Handy–Bessis bounds for the well x⁸ + x⁶

A particle on the whole line has H = ½p² + V, with V = x⁸ + x⁶ and ħ = m = 1. Bound the lowest level, E₀.

Bounds, including derived ones, are rounded outwards (lower ones down, upper ones up). Widths come from the printed numbers.

The lowest state has no node, so μₜ = ∫xᵗψ dx are the moments of a positive measure. For a test function h, (H − E)h = R with
  R = −0.5h″ + (x⁸ + x⁶ − E)h.
At E = E₀, ∫Rψ dx = 0. Taking h = xᵗ for even t gives
  μₜ₊₈ + μₜ₊₆ − Eμₜ − 0.5t(t − 1)μₜ₋₂ = 0
With μ₀ = 1, in terms of E, μ₂, μ₄ and μ₆,
  μ₈ = E − μ₆
  μ₁₀ = 1 − E + Eμ₂ + μ₆
  μ₁₂ = −1 + E + 6μ₂ − Eμ₂ + Eμ₄ − μ₆
  μ₁₄ = 1 − E − 6μ₂ + Eμ₂ + 15μ₄ − Eμ₄ + μ₆ + Eμ₆
  μ₁₆ = −1 + E + E² + 6μ₂ − Eμ₂ − 15μ₄ + Eμ₄ + 27μ₆ − 2Eμ₆

Their Hankel matrix must be positive. For instance,
  μ₄μ₈ − μ₆² = Eμ₄ − μ₄μ₆ − μ₆² ≥ 0
  μ₆μ₁₀ − μ₈² = −E² + μ₆ + Eμ₆ + Eμ₂μ₆ ≥ 0
Where that fails, some h has R > 0, which the integral above forbids at E₀. At E = 0.6,
  h = x⁴ − 5x² + 6.7
  h″ = 12x² − 10
  R = x¹² − 4x¹⁰ + 1.7x⁸ + 6.7x⁶ − 0.6x⁴ − 3x² + 0.98
R is positive, with minimum 0.12 at x ≈ ±0.648. As h > 0 too, the local energy E + R/h exceeds E, and E₀ > 0.6 (Barta).
At E = 1.1,
  h = x⁶ − 10x⁴ + 35x² − 33
  h″ = 30x⁴ − 120x² + 70
  R = x¹⁴ − 9x¹² + 25x¹⁰ + 2x⁸ − 34.1x⁶ − 4x⁴ + 21.5x² + 1.3
R is positive, with minimum 1.3 at x = 0. Here h changes sign at x ≈ ±1.21. Kept only where h < 0, so that hR < 0, the test function is a trial state of energy below E, so E₀ < 1.1.
The table has the best bounds found as more moments are used, each with an exactly checked h. Diagonalization guides the search for E. The interval's width is relative to the first excitation energy, E₁ − E₀ ≈ 2.30.

moments up to | largest parity block | E₀ | width | seconds
x⁸ | 3 | ≥ −0.1 | — | 0.01
x¹⁰ | 3 | ≥ −0.1 | — | 0.02
x¹² | 4 | ≥ 0.65 | — | 0.02
x¹⁴ | 4 | [0.74, 0.99] | 0.11 | 0.02
x¹⁶ | 5 | [0.74, 0.843] | 0.045 | 0.02
x²⁰ | 6 | [0.8076, 0.834] | 0.011 | 0.03
x²⁴ | 7 | [0.8076, 0.8121] | 0.0020 | 0.03
x²⁸ | 8 | [0.81108, 0.81170] | 2.7×10⁻⁴ | 0.04
x³² | 9 | [0.811225, 0.811304] | 3.4×10⁻⁵ | 0.05
x⁴⁰ | 11 | [0.81127140, 0.8112731] | 7.4×10⁻⁷ | 0.07

Any positive factor may multiply both the measure and the test function, which changes the recursion. With moments up to x¹⁴, and factors scaled to the diagonalized state's size:

factor | E₀ | width
exp(−0.5x²) | [0.75, 1.05] | 0.13
exp(−x²) | [0.66, 0.91] | 0.11
exp(−3x²) | [0.772, 1.11] | 0.15
exp(−0.4x⁴) | [0.63, 0.89] | 0.11
exp(−x⁴) | [−48.7, 0.93] | 22
exp(−3x⁴) | ≤ 1.4 | —

With the factor exp(−x²),
  R = −0.5h″ + 2xh′ + (x⁸ + x⁶ − 2x² + 1 − E)h
  μₜ₊₈ + μₜ₊₆ − 2μₜ₊₂ + [(2t + 1) − E]μₜ − 0.5t(t − 1)μₜ₋₂ = 0
At E = 0.79,
  h = x⁸ − 2.6x⁶ − 2x⁴ + 2.4x² + 12.26
  h′ = 8x⁷ − 15.6x⁵ − 8x³ + 4.8x
  h″ = 56x⁶ − 78x⁴ − 24x² + 4.8
  R = x¹⁶ − 1.6x¹⁴ − 4.6x¹² − 1.6x¹⁰ + 36.07x⁸ − 43.486x⁶ + 17.78x⁴ − 2.416x² + 0.1746
R is positive, with minimum 0.033 at x ≈ ±0.800. Also h > 0, so E₀ > 0.79.
At E = 0.84,
  h = x¹⁰ − 8x⁸ + 16x⁶ + 10x⁴ − 10x² − 59.3
  h′ = 10x⁹ − 64x⁷ + 96x⁵ + 40x³ − 20x
  h″ = 90x⁸ − 448x⁶ + 480x⁴ + 120x² − 20
  R = x¹⁸ − 7x¹⁶ + 8x¹⁴ + 24x¹² + 36.16x¹⁰ − 275.58x⁸ + 339.26x⁶ − 138.4x⁴ + 17x² + 0.512
R is positive, with minimum 0.15 at x ≈ ±0.579. Here h changes sign at x ≈ ±1.47, so E₀ < 0.84.

moments up to | E₀ with this factor | width | seconds
x⁸ | ≥ 0.1 | — | 0.01
x¹⁰ | [0.51, 1.5] | 0.43 | 0.02
x¹² | [0.51, 0.91] | 0.17 | 0.02
x¹⁴ | [0.66, 0.91] | 0.11 | 0.03
x¹⁶ | [0.796, 0.91] | 0.050 | 0.02
x²⁰ | [0.797, 0.8135] | 0.0072 | 0.03
x²⁴ | [0.81087, 0.8134] | 0.0011 | 0.03
x²⁸ | [0.81099, 0.81136] | 1.6×10⁻⁴ | 0.04
x³² | [0.811257, 0.811307] | 2.2×10⁻⁵ | 0.05
x⁴⁰ | [0.81127140, 0.81127218] | 3.4×10⁻⁷ | 0.08

Let E* be the lowest level for odd states. With test functions x exp(−x²) h,
  R = −0.5h″ + (2x − x⁻¹)h′ + (x⁸ + x⁶ − 2x² + 3 − E)h
  μₜ₊₈ + μₜ₊₆ − 2μₜ₊₂ + [(2t + 3) − E]μₜ − 0.5t(t + 1)μₜ₋₂ = 0
  μ₈ = −3 + E + 2μ₂ − μ₆
  μ₁₀ = 6 − E − 9μ₂ + Eμ₂ + 2μ₄ + μ₆
  μ₁₂ = −6 + E + 19μ₂ − Eμ₂ − 13μ₄ + Eμ₄ + μ₆
At E = 3,
  h = x⁸ − x⁶ − 7x⁴ − 0.2x² + 27
  h′ = 8x⁷ − 6x⁵ − 28x³ − 0.4x
  h″ = 56x⁶ − 30x⁴ − 84x² − 0.4
  R = x¹⁶ − 8x¹² − 9.2x¹⁰ + 44.8x⁸ − 7x⁶ − 34.6x⁴ + 15.2x² + 0.6
R is positive, with minimum 0.21 at x ≈ ±0.843. Also h > 0, so E* > 3.
At E = 3.16,
  h = x¹⁰ − 6.4x⁸ + 9x⁶ + 8.5x⁴ + 2x² − 47
  h′ = 10x⁹ − 51.2x⁷ + 54x⁵ + 34x³ + 4x
  h″ = 90x⁸ − 358.4x⁶ + 270x⁴ + 102x² + 4
  R = x¹⁸ − 5.4x¹⁶ + 2.6x¹⁴ + 15.5x¹² + 43.14x¹⁰ − 219.376x⁸ + 272.96x⁶ − 126.36x⁴ + 16.68x² + 1.52
R is positive, with minimum 0.24 at x ≈ ±0.680. Here h changes sign at x ≈ ±1.60, so E* < 3.16.
Moments up to x⁴⁰ put E* in [3.1150294, 3.11503221], and E* − E₀ in [2.30375722, 2.30376081].